Temple and Schur bounds for Ni₄ as a three-armed star

All 4 sites are Ni²⁺ (s = 1). H = Σ J Sᵢ·Sⱼ over 3 bonds (model values, cm⁻¹):
J = 16 on 1–2, 1–3
J = 14 on 1–4
Bound E(S), the lowest energy of total spin S, and find the ground state's spin.

Bounds are rounded outwards (lower ones down, upper ones up), and the squared elements w and the terms of Schur's sum are rounded up. Errors and differences come from the printed numbers.

With S(…) summing spins, H is H₀ = 16 S₁·S(2,3,4) plus V = −2 S₁·S₄. If S(2,4) and S(2,3,4) have spins a and b, H₀ has Kambe's levels ε = −8 b(b+1) + 8 S(S+1) − 16. Also −2 S₁·S₄ ≥ −2×1×1 = −2.

By Weyl, a sector's nth level is at least its nth ε − 2; ρ is this bound for n = 2. Its first Kambe state has ⟨H⟩ = η ≥ E, where each bond of V adds J × projection factors × the dot product of the groups it joins. V's squared elements w to other states follow from 6j symbols, and only nonzero ones are listed. Temple gives E ≥ η − Σw/(ρ − η) if η < ρ. The Schur complement gives E ≥ L if L < ρ and Σ w/(ε − 2 − L) ≤ η − L.

S = 2, 6 multiplets: (a, b) = (2, 3) at ε = −64, (1, 2) at −16, (2, 2) at −16, (0, 1) at 16, …
  η = −64 − 2×(1/3)×(−4) = −184/3, between −61.333334 and −61.333333, and ρ = −18.
  To (1, 2) at −16: w = 2²×7/15 < 1.8667
  To (2, 2) at −16: w = 2²×7/45 < 0.62223
  Temple: E ≥ −61.333334 − 2.48893/43.333333 ≥ −61.3908.
  Schur: L = −61.3907 works, as 1.8667/43.3907 + 0.62223/43.3907 ≤ 0.043021 + 0.014341 = 0.057362 ≤ 0.057366.

S = 1, 6 multiplets: (a, b) = (1, 2) at ε = −48, (2, 2) at −48, (0, 1) at −16, (1, 1) at −16, …
  η = −48 − 2×(1/4)×(−3) = −46.5. The lowest ε is degenerate, so Weyl's E ≥ −50 stands.

Diagonalization certifies −61.387852 ≤ E(2) ≤ −61.387851. Errors from that upper end, relative to η − E ≈ −61.333333 + 61.387851 = 0.054518, with Schur and Ritz keeping the lowest Kambe states exactly:
  Weyl: ≥ −66 (8460%)
  Temple: ≥ −61.3908 (5.4%)
  1 state: ≥ −61.3907 (5.2%), ≤ −61.333333 (100%)
  3 states: ≥ −61.387855 (<0.01%), ≤ −61.387769 (0.15%)

For other spins Weyl gives E(0) ≥ −34 from (0, 1), E(3) ≥ −18 from (2, 3), E(4) ≥ 46 from (2, 3). So S = 2 is lowest, by between −50 + 61.387851 = 11.387851 and −46.5 + 61.387852 = 14.887852 cm⁻¹.